Casimir bounds for Fe₁₄ as a polyhedron of 10 triangles and 7 quadrilaterals

All 14 sites are Fe³⁺ (s = 5/2). H = Σ J Sᵢ·Sⱼ over 29 bonds (model values, cm⁻¹):
J = 60 on the path 1–2–…–14, 1–4, 1–9, 2–4, 2–10, 2–12, 3–14, 4–7, 5–8, 5–14, 6–8, 7–9, 8–14, 9–13, 10–13, 11–13, 12–14
Bound E₀, the lowest of its 7.8×10¹⁰ energies, by splitting H into solvable pieces.

Bounds, including those in the coupled state's steps, are rounded outwards (lower ones down, upper ones up). Gaps, the slack and its shares come from the printed numbers.

If H is a sum of pieces, E₀ is at least the sum of their lowest eigenvalues. S(A) sums the spins on the sites A, so S(A)² = Σ s(s+1) + 2Σ Sᵢ·Sⱼ. Two such spins of sizes a and b, coupled to c (written a ⊗ b → c), have S(A)·S(B) = [c(c+1) − a(a+1) − b(b+1)]/2. Images are under the 4 symmetries generated by (1 3)(5 7)(9 14)(10 12) and (1 3)(2 4)(5 10)(6 11)(7 12)(8 13)(9 14).

Minimizing each bond, E₀ ≥ −29×60×(5/2)×(5/2 + 1) = −15225. That would need S₂·S(1,3,4,10,12) = −5×8.75 = −43.75, below its minimum −33.75.

A star is a site with some of its neighbours. A linear program shares the couplings among stars:
  30 S₂·S(1,3,4,10,12) ≥ −30×(5/2)×(25/2 + 1) = −1012.5; likewise S₄·S(1,2,3,5,7)
  30 S₈·S(5,6,7,9,14) ≥ −30×(5/2)×(25/2 + 1) = −1012.5; likewise S₁₃·S(9,10,11,12,14)
  30 S₉·S(1,7,8,10,13) ≥ −30×(5/2)×(25/2 + 1) = −1012.5; likewise S₁₄·S(3,5,8,12,13)
  30 S₅·S(4,6,8,14) ≥ −30×(5/2)×(10 + 1) = −825; likewise S₇·S(4,6,8,9), S₁₀·S(2,9,11,13) and S₁₂·S(2,11,13,14)
  30 S₁·S(2,4,9) ≥ −30×(5/2)×(15/2 + 1) = −637.5; likewise S₃·S(2,4,14)
  30 S₆·S(5,7,8) ≥ −30×(5/2)×(15/2 + 1) = −637.5; likewise S₁₁·S(10,12,13)
Pairs in several pieces get their full J: 2×30 = 60 on 1–2, 1–9, 2–4, 2–10, 5–6, 5–8, 5–14, 6–8, 8–9 (and pairs equivalent by symmetry). So E₀ ≥ −2×1012.5 − 2×1012.5 − 2×1012.5 − 4×825 − 2×637.5 − 2×637.5 = −11925. No weights do better: ⟨Sᵢ·Sⱼ⟩ = −6.25 on 1–2, 2–10, 5–14, 6–8, 8–9; −8.75 on 1–9, 2–4; −7.5 on 5–6, 5–8 (and images) obeys all such inequalities at this energy. But it makes S(1,2,4)² = 26.25 + 2×(−2×6.25 − 8.75) = −16.25, below its minimum 0.75.

Adding triangles:
  30 S₂·S(1,10,12) ≥ −30×(5/2)×(15/2 + 1) = −637.5; likewise S₂·S(3,10,12), S₄·S(1,5,7) and S₄·S(3,5,7)
  30 S₉·S(1,7,8) ≥ −30×(5/2)×(15/2 + 1) = −637.5; likewise S₉·S(1,10,13), S₁₄·S(3,5,8) and S₁₄·S(3,12,13)
  15 S(1,2,4)² ≥ 15×(1/2)×(3/2) = 11.25; likewise S(2,3,4)²
  15 S(5,6,8)² ≥ 15×(1/2)×(3/2) = 11.25; likewise S(6,7,8)², S(10,11,13)² and S(11,12,13)²
  15 S(5,8,14)² ≥ 15×(1/2)×(3/2) = 11.25; likewise S(7,8,9)², S(9,10,13)² and S(12,13,14)²
  30 S₆·S(5,7) ≥ −30×(5/2)×(5 + 1) = −450; likewise S₁₁·S(10,12)
Pairs in several pieces get their full J: 2×30 = 60 on 1–2, 1–9, 2–4, 2–10, 5–6, 5–8, 5–14, 6–8, 8–9 (and pairs equivalent by symmetry). Subtract the squares' s(s+1) terms, 450×8.75 = 3937.5. So E₀ ≥ −4×637.5 − 4×637.5 + 2×11.25 + 4×11.25 + 4×11.25 − 2×450 − 3937.5 = −9825. Bicliques such as S(5,7)·S(4,6,8) gain nothing.

S(A)², S(B)² and S(A)·S(B) commute, so mixed pieces are solvable too, bonded or not:
  44 S₉·S(1,7,8,10,13) + 5 S(1,7,8,10,13)² is least at 5/2 ⊗ 21/2 → 8: 44×(−28.75) + 5×120.75 = −661.25 [2 images]
  −5 S(5,8)·S(12,13,14) + S(5,8)² + 4 S(12,13,14)² is least at 5 ⊗ 5/2 → 15/2: −5×12.5 + 30 + 4×8.75 = 2.5 [4 images]
  36 S₁·S(2,4,9) + 6 S(2,4,9)² is least at 5/2 ⊗ 15/2 → 5: 36×(−21.25) + 6×63.75 = −382.5 [2 images]
  −10 S₁·S(7,8,9) + 6.5 S(7,8,9)² is least at 5/2 ⊗ 3/2 → 4: −10×3.75 + 6.5×3.75 = −13.125 [4 images]
  24 S(1,3)·S(2,4) + 18 S(2,4)² is least at 5 ⊗ 4 → 1: 24×(−24) + 18×20 = −216
  60 S₆·S(5,7,8) + 13.5 S(5,7,8)² is least at 5/2 ⊗ 11/2 → 3: 60×(−16.25) + 13.5×35.75 = −492.375 [2 images]
  60 S₂·S(10,12) − 13.5 S(10,12)² is least at 5/2 ⊗ 5 → 5/2: 60×(−15) − 13.5×30 = −1305 [2 images]
  −12 S₂·S₉ ≥ −12×(5/2)×(5/2) = −75; likewise S₂·S₁₄, S₄·S₉ and S₄·S₁₄
Pairs in several pieces get their full J: 36 + 24 = 60 on 1–2; 10 − 10 = 0 on 1–7, 1–8; 44 + 36 − 2×10 = 60 on 1–9; 36 + 2×12 = 60 on 2–4; 12 − 12 = 0 on 2–9; 27 − 27 = 0 on 5–7; 27 + 13 + 10 + 8 + 2 = 60 on 5–8; 10 − 2×5 = 0 on 5–12, 5–13; 44 + 13 + 8 − 5 = 60 on 5–14, 8–9; 2×10 − 4×5 = 0 on 8–13 (and pairs equivalent by symmetry). Subtract the squares' s(s+1) terms, 283×8.75 = 2476.25. So E₀ ≥ −2×661.25 + 4×2.5 − 2×382.5 − 4×13.125 − 216 − 2×492.375 − 2×1305 − 4×75 − 2476.25 = −8717.

Any state's mean energy bounds E₀ from above. A collinear state with 2, 4, 6, 9, 11, 14 down frustrates 2–4, 5–8, 7–8, 10–13, 12–13 and gives −24×375 + 5×375 = −7125. In a coupled state Sᵢ acts as gᵢS(A) (projection theorem), with g = 1 at first. Joining A to B adds the energy K times the product S(A)·S(B), where K = Σ J gᵢgⱼ over the bonds between them:
  Align S(1,3,5,7) to 10: g = 1/4.
  Align S(2,11,14) to 15/2: g = 1/3.
  Align S(8,13) to 5: g = 1/2.
  S(1,3,5,7) with S₄, 10 ⊗ 5/2 → 15/2: product (63.75 − 110 − 8.75)/2 = −27.5, K = 4×60×(1/4) = 60, energy −1650; g scales by (110 − 27.5)/63.75 = 22/17 and −5/17.
  S(1,3,4,5,7) with S(8,13), 15/2 ⊗ 5 → 25/2: product (168.75 − 63.75 − 30)/2 = 37.5, K = 2×60×(11/34)×(1/2) = 330/17, energy 12375/17; g scales by (63.75 + 37.5)/168.75 = 3/5 and 2/5.
  S(1,3,4,5,7,8,13) with S₆, 25/2 ⊗ 5/2 → 10: product (110 − 168.75 − 8.75)/2 = −33.75, K = 2×60×(33/170) + 60×(1/5) = 600/17, energy −20250/17; g scales by (168.75 − 33.75)/110 = 27/22 and −5/22.
  S(1,3…8,13) with S₁₀, 10 ⊗ 5/2 → 25/2: product (168.75 − 110 − 8.75)/2 = 25, K = 60×(27/110) = 162/11, energy 4050/11; g scales by (110 + 25)/168.75 = 4/5 and 1/5.
  S(1,3…8,10,13) with S₉, 25/2 ⊗ 5/2 → 10: product (110 − 168.75 − 8.75)/2 = −33.75, K = 2×60×(81/425) + 2×60×(54/275) + 60×(1/5) = 54636/935, energy < −1972.15; g scales by (168.75 − 33.75)/110 = 27/22 and −5/22.
  S(1,3…10,13) with S₁₂, 10 ⊗ 5/2 → 25/2: product (168.75 − 110 − 8.75)/2 = 25, K = 60×(729/3025) = 8748/605, energy 43740/121; g scales by (110 + 25)/168.75 = 4/5 and 1/5.
  S(1,3…10,12,13) with S(2,11,14), 25/2 ⊗ 15/2 → 5: product (30 − 168.75 − 63.75)/2 = −101.25, K = 4×60×(4374/23375)×(1/3) + 60×(−8748/51425)×(1/3) + 3×60×(2916/15125)×(1/3) + 2×60×(54/275)×(1/3) + 3×60×(1/5)×(1/3) > 42.98975, energy < −4352.71.
So E₀ ≤ −1650 + 12375/17 − 20250/17 + 4050/11 − 1972.15 + 43740/121 − 4352.71 < −7708.4, with S = 5.

method | certified E₀ | relative gap to −8022.5
29 bonds | ≥ −15225.0 | 90%
+ 216 stars | ≥ −11925.0 | 49%
+ 10 triangles | ≥ −9825.0 | 22%
+ 18 bicliques | ≥ −9825.0 | 22%
21 pieces as above | ≥ −8717.0 | 8.7%
best mixed pieces found on pairs, ≤ 6 connected sites, stars or bicliques (0.7 s) | ≥ −8452.0 | 5.4%
SDP, ⟨O†O⟩ ≥ 0 for O linear in the spins (32 moments, <0.1 s) | ≥ −10077.5 | 26%
SDP, O quadratic (1179 moments, 1 s) | ≥ −8068.4 | 0.57%
collinear | ≤ −7125.0 | 11%
coupled | ≤ −7708.4 | 3.9%
matrix-product state (80 multiplets kept, S = 3, 6 s) | ≤ −8022.5 | 0

Uncertified ⟨Sᵢ·Sⱼ⟩, averaged over images, in the matrix-product state (coupled state in brackets): −6.13 (−6.60) on 1–2, −6.67 (−6.37) on 1–9, 3.88 (5.74) on 2–4, −6.90 (−6.78) on 2–10, −6.53 (−6.62) on 5–6, 1.77 (6.07) on 5–8, −5.53 (−6.56) on 5–14, −4.68 (−6.63) on 6–8, −5.39 (−6.57) on 8–9. The last split's slack, −8022.5 + 8717 = 694.5, divides among its pieces by how far their means in that state (from unrounded correlations) exceed their minima:
piece | mean | minimum | share with images
60 S₂·S(10,12) − 13.5 S(10,12)² | −1231 | −1305 | 21%
−10 S₁·S(7,8,9) + 6.5 S(7,8,9)² | 22 | −13.125 | 20%
−5 S(5,8)·S(12,13,14) + S(5,8)² + 4 S(12,13,14)² | 29.4 | 2.5 | 15%
60 S₆·S(5,7,8) + 13.5 S(5,7,8)² | −449 | −492.375 | 12%
24 S(1,3)·S(2,4) + 18 S(2,4)² | −134 | −216 | 12%
36 S₁·S(2,4,9) + 6 S(2,4,9)² | −353 | −382.5 | 8%
−12 S₂·S₉ | −62.4 | −75 | 7%
44 S₉·S(1,7,8,10,13) + 5 S(1,7,8,10,13)² | −652.2 | −661.25 | 3%
Rounding makes the shares total 98%.